Contact forces on a line: energy bounds for ABC with masses 1 : 1 : 1

Particles on a continuous line, at zero total momentum, have H = Σpᵢ²/2mᵢ − Σgᵢⱼ δ(xᵢ − xⱼ), with ħ = 1, masses m_A = 1, m_B = 1 and m_C = 1, and couplings g_AC = 3, g_BC = 3 and g_AB = 1, 2 or 5. Bound the bottom E of the spectrum of ABC, and test its stability.

Bounds given as decimals are rounded outwards (lower ones down, upper ones up), and decimal values of ε down. Percentages come from the printed numbers.

Pairs. If the kinetic energy is shared out as Σaᵢⱼpᵢⱼ², with pᵢⱼ conjugate to xᵢ − xⱼ, each attractive pair contributes at least −g²/4a. With μ the reduced mass, the naive a = 1/(4μ) drops the pairs' overall motion, and Hall and Post's a = (mᵢ + mⱼ)/(2μΣm) does not. Their optimized version also mixes spectators' momenta into each pᵢⱼ (particles are numbered alphabetically). Percentages are gaps to the best upper bound, relative to its size.
For g_AB = 1, the attractive pairs AB, AC and BC get a = (1/2, 1/2, 1/2) and E ≥ −1/2 − 9/2 − 9/2 = −19/2 (64%), or a = (2/3, 2/3, 2/3) and E ≥ −3/8 − 27/8 − 27/8 = −57/8 (23%). With p₁₂ = (p₁ − p₂)/2, p₁₃ = (p₁ − p₃)/2 − (3/20)p₂ and p₂₃ = (p₂ − p₃)/2 − (3/20)p₁, the shares can be a = (0.3045, 0.8230, 0.8230), rounded down, and E ≥ −6.289 (8.9%).
For g_AB = 2, the attractive pairs AB, AC and BC get a = (1/2, 1/2, 1/2) and E ≥ −2 − 9/2 − 9/2 = −11 (53%), or a = (2/3, 2/3, 2/3) and E ≥ −3/2 − 27/8 − 27/8 = −33/4 (15%). With p₁₂ = (p₁ − p₂)/2, p₁₃ = (p₁ − p₃)/2 − (1/14)p₂ and p₂₃ = (p₂ − p₃)/2 − (1/14)p₁, the shares can be a = (0.5200, 0.7350, 0.7350), rounded down, and E ≥ −8.046 (12%).
For g_AB = 5, the attractive pairs AB, AC and BC get a = (1/2, 1/2, 1/2) and E ≥ −25/2 − 9/2 − 9/2 = −43/2 (55%), or a = (2/3, 2/3, 2/3) and E ≥ −75/8 − 27/8 − 27/8 = −129/8 (17%). With p₁₂ = (p₁ − p₂)/2, p₁₃ = (p₁ − p₃)/2 + (1/8)p₂ and p₂₃ = (p₂ − p₃)/2 + (1/8)p₁, the shares can be a = (0.8402, 0.5680, 0.5680), rounded down, and E ≥ −15.37 (11%).

Orderings. Cut space into the orderings of the particles, and split each contact's g into shares y and y′ for the two orderings that meet there. In one ordering, give the particles numbers u that step up by y from left to right. Completing the squares |∂ᵢΨ + 2mᵢuᵢΨ|², with Σmu shifted to 0, absorbs those shares and leaves the energy ε = −2[Σmu² − (Σmu)²/Σm], so E ≥ min ε. One choice is y = g/2. Another is Barta's, 2mᵢuᵢ = −∂ᵢ ln ψ for ψ = exp(−Σκᵢⱼ|xᵢ − xⱼ|) with κ = μg, and then ε is ψ's local energy. Mirror images are counted together.
For g_AB = 1, κ = 1/2 (AB), 3/2 (AC) and 3/2 (BC).
ordering | ε for y = g/2 | 2mu from ψ | its ε
ABC | −13/3 | −2, −1, 3 | −7
ACB | −9 | −2, 0, 2 | −4
BAC | −13/3 | −2, −1, 3 | −7
Halving is limited by ACB, where u = (0, 3/2, 3) and E ≥ −2[45/4 − (9/2)²/3] = −9 (56%). Barta's choice is limited by ABC, and gives E ≥ −7 (21%).
For g_AB = 2, κ = 1 (AB), 3/2 (AC) and 3/2 (BC).
ordering | ε for y = g/2 | 2mu from ψ | its ε
ABC | −19/3 | −5/2, −1/2, 3 | −31/4
ACB | −9 | −5/2, 0, 5/2 | −25/4
BAC | −19/3 | −5/2, −1/2, 3 | −31/4
Halving is limited by ACB, where u = (0, 3/2, 3) and E ≥ −2[45/4 − (9/2)²/3] = −9 (25%). Barta's choice is limited by ABC, and gives E ≥ −31/4 (7.6%).
For g_AB = 5, κ = 5/2 (AB), 3/2 (AC) and 3/2 (BC).
ordering | ε for y = g/2 | 2mu from ψ | its ε
ABC | −49/3 | −4, 1, 3 | −13
ACB | −9 | −4, 0, 4 | −16
BAC | −49/3 | −4, 1, 3 | −13
Halving is limited by ABC, where u = (0, 5/2, 4) and E ≥ −2[89/4 − (13/2)²/3] = −49/3 (18%). Barta's choice is limited by ACB, and gives E ≥ −16 (16%).

Best shares. Maximizing min ε, with y + y′ ≥ g at each contact, is a convex problem, whose solution is rounded here. The last column compares its multipliers with the orderings' probabilities in the best one-term trial state, each rounded so that they add up to 1. For g_AB = 1:
ordering | y | ε | probability
ABC | 0.5, 1.794 | −5.821 | 0.320 / 0.296
ACB | 1.206, 1.206 | −5.818 | 0.361 / 0.408
BAC | 0.5, 1.794 | −5.821 | 0.319 / 0.296
So E ≥ −5.821, and with six decimals in y, E ≥ −5.820 (0.74%, 0.06 s).
For g_AB = 2:
ordering | y | ε | probability
ABC | 1, 1.658 | −7.210 | 0.325 / 0.317
ACB | 1.342, 1.342 | −7.204 | 0.349 / 0.367
BAC | 1, 1.658 | −7.210 | 0.326 / 0.316
So E ≥ −7.210, and with six decimals in y, E ≥ −7.2074 (0.11%, 0.02 s).
For g_AB = 5:
ordering | y | ε | probability
ABC | 2.5, 1.139 | −13.86 | 0.350 / 0.361
ACB | 1.861, 1.861 | −13.86 | 0.300 / 0.279
BAC | 2.5, 1.139 | −13.86 | 0.350 / 0.360
So E ≥ −13.86, and with six decimals in y, E ≥ −13.858 (0.12%, 0.02 s).

Upper bounds. The state exp(−Σ c × gap between neighbours) is continuous if each rate c depends only on the two groups that the gap separates, and an ordering then has weight Π1/c, as does its mirror image.
For g_AB = 1, ψ has c = 2 (A|BC), 2 (B|AC) and 3 (C|AB), and the weighted mean of its ε gives E ≤ −40/7. Rates (2.1, 2.1, 2.9) give −5.752, and a sum of six such terms gives −5.777 (0.9 s).
For g_AB = 2, ψ has c = 5/2 (A|BC), 5/2 (B|AC) and 3 (C|AB), and the weighted mean of its ε gives E ≤ −115/16. Rates (2.5, 2.5, 2.9) give −7.1930, and a sum of six such terms gives −7.1993 (0.6 s).
For g_AB = 5, ψ has c = 4 (A|BC), 4 (B|AC) and 3 (C|AB), and the weighted mean of its ε gives E ≤ −152/11. Rates (4, 4, 3.1) give −13.830, and a sum of six such terms gives −13.841 (0.3 s).

Result. The same method bounds the fragments, whose energies are the break-up thresholds. For g_AB = 1, −5.820 ≤ E ≤ −5.777. The thresholds obey E(AC) ≥ −9/4, E(BC) ≥ −9/4 and E(AB) ≥ −1/4, so ABC is stable by at least 3.5. For g_AB = 2, −7.2074 ≤ E ≤ −7.1993. The thresholds obey E(AC) ≥ −9/4, E(BC) ≥ −9/4 and E(AB) ≥ −1, so ABC is stable by at least 4.9. For g_AB = 5, −13.858 ≤ E ≤ −13.841. The thresholds obey E(AB) ≥ −25/4, E(AC) ≥ −9/4 and E(BC) ≥ −9/4, so ABC is stable by at least 7.5.